Free fermions in disguise: an open chain of six spins with multi-spin terms

Each site has a spin ½ with Pauli matrices X, Y, Z, and a string is a product of these. Enclose the lowest eigenvalue E₀ of
  (a) H = −X₁ − Z₁X₂ − 2Z₁Z₂X₃ − Z₂Z₃X₄ − 2Z₃Z₄X₅ − Z₄Z₅X₆
  (b) H = −3X₁ − 2Z₁X₂ − 3Z₁Z₂X₃ − 2Z₂Z₃X₄ − Z₃Z₄X₅ − 3Z₄Z₅X₆
  (c) H = −X₁ − Z₁X₂ − Z₁Z₂X₃ − Z₂Z₃X₄ − Z₃Z₄X₅ − Z₄Z₅X₆
  (d) H = −X₁ − 2Z₁X₂ − Z₁Z₂X₃ − 2Z₂Z₃X₄ − 2Z₃Z₄X₅ − 2Z₄Z₅X₆

Bounds, including intermediate ones, are rounded outwards (lower ones down, upper ones up). Percentages come from the rounded numbers as printed.

(a) A sum Σ aP of mutually anticommuting strings squares to Σ a², so it is at least −√(Σ a²). Splitting the terms into such groups,
  −X₁ − Z₁X₂ − 2Z₁Z₂X₃ ≥ −√(1 + 1 + 4) = −√6
  −Z₂Z₃X₄ − 2Z₃Z₄X₅ − Z₄Z₅X₆ ≥ −√(1 + 4 + 1) = −√6
and E₀ ≥ −2√6 ≥ −4.8990.

Among earlier terms, the j-th anticommutes with just those from number k on, where k = 1, 1, 2, 3, 4 for j = 2 to 6. As k never falls, the anticommutation graph is a unit interval graph, with no claw and no chordless cycle beyond triangles. By the theorem of Fendley and of Elman, Chapman and Flammia, the levels are then all the sums Σ ±ε, where the 1/ε² are the roots of Q(u), the sum over commuting subsets of terms of Π(−u·coefficient²). Let Qⱼ be Q for the first j terms. A subset either omits the j-th term or omits its neighbours. From Q₀ = 1,
  Q₁ = Q₀ − uQ₀ = 1 − u
  Q₂ = Q₁ − uQ₀ = 1 − 2u
  Q₃ = Q₂ − 4uQ₀ = 1 − 6u
  Q₄ = Q₃ − uQ₁ = 1 − 7u + u²
  Q₅ = Q₄ − 4uQ₂ = 1 − 11u + 9u²
  Q₆ = Q₅ − uQ₃ = 1 − 12u + 15u²
So x = ε² is a root of x² − 12x + 15:
  ε² = 6 − √21, so 1.19 < ε < 1.191
  ε² = 6 + √21, so 3.253 < ε < 3.254

Hence E₀ ≥ −1.191 − 3.254 = −4.445 and E₀ ≤ −4.443, with a gap of at least 2.38 to the next distinct level. Numerically (uncertified) E₀ ≈ −4.4436, so the first bound was 10% too low.

(b) Grouping the terms,
  −3X₁ − 2Z₁X₂ − 3Z₁Z₂X₃ ≥ −√(9 + 4 + 9) = −√22
  −2Z₂Z₃X₄ − Z₃Z₄X₅ − 3Z₄Z₅X₆ ≥ −√(4 + 1 + 9) = −√14
and E₀ ≥ −√14 − √22 ≥ −8.4321.

From Q₀ = 1,
  Q₁ = Q₀ − 9uQ₀ = 1 − 9u
  Q₂ = Q₁ − 4uQ₀ = 1 − 13u
  Q₃ = Q₂ − 9uQ₀ = 1 − 22u
  Q₄ = Q₃ − 4uQ₁ = 1 − 26u + 36u²
  Q₅ = Q₄ − uQ₂ = 1 − 27u + 49u²
  Q₆ = Q₅ − 9uQ₃ = 1 − 36u + 247u²
So x = ε² is a root of x² − 36x + 247:
  ε² = 18 − √77, so 3.037 < ε < 3.038
  ε² = 18 + √77, so 5.174 < ε < 5.175

Hence E₀ ≥ −3.038 − 5.175 = −8.213 and E₀ ≤ −8.211, with a gap of at least 6.074 to the next distinct level. Numerically E₀ ≈ −8.2117, so the first bound was 2.7% too low.

(c) Grouping the terms,
  −X₁ − Z₁X₂ − Z₁Z₂X₃ ≥ −√(1 + 1 + 1) = −√3
  −Z₂Z₃X₄ − Z₃Z₄X₅ − Z₄Z₅X₆ ≥ −√(1 + 1 + 1) = −√3
and E₀ ≥ −2√3 ≥ −3.4642.

From Q₀ = 1,
  Q₁ = Q₀ − uQ₀ = 1 − u
  Q₂ = Q₁ − uQ₀ = 1 − 2u
  Q₃ = Q₂ − uQ₀ = 1 − 3u
  Q₄ = Q₃ − uQ₁ = 1 − 4u + u²
  Q₅ = Q₄ − uQ₂ = 1 − 5u + 3u²
  Q₆ = Q₅ − uQ₃ = 1 − 6u + 6u²
So x = ε² is a root of x² − 6x + 6:
  ε² = 3 − √3, so 1.126 < ε < 1.127
  ε² = 3 + √3, so 2.175 < ε < 2.176

Hence E₀ ≥ −1.127 − 2.176 = −3.303 and E₀ ≤ −3.301, with a gap of at least 2.252 to the next distinct level. Numerically E₀ ≈ −3.3014, so the first bound was 4.9% too low.

(d) Grouping the terms,
  −X₁ − 2Z₁X₂ − Z₁Z₂X₃ ≥ −√(1 + 4 + 1) = −√6
  −2Z₂Z₃X₄ − 2Z₃Z₄X₅ − 2Z₄Z₅X₆ ≥ −√(4 + 4 + 4) = −2√3
and E₀ ≥ −2√3 − √6 ≥ −5.9136.

From Q₀ = 1,
  Q₁ = Q₀ − uQ₀ = 1 − u
  Q₂ = Q₁ − 4uQ₀ = 1 − 5u
  Q₃ = Q₂ − uQ₀ = 1 − 6u
  Q₄ = Q₃ − 4uQ₁ = 1 − 10u + 4u²
  Q₅ = Q₄ − 4uQ₂ = 1 − 14u + 24u²
  Q₆ = Q₅ − 4uQ₃ = 1 − 18u + 48u²
So x = ε² is a root of x² − 18x + 48:
  ε² = 9 − √33, so 1.804 < ε < 1.805
  ε² = 9 + √33, so 3.839 < ε < 3.84

Hence E₀ ≥ −1.805 − 3.84 = −5.645 and E₀ ≤ −5.643, with a gap of at least 3.608 to the next distinct level. Numerically E₀ ≈ −5.6441, so the first bound was 4.8% too low.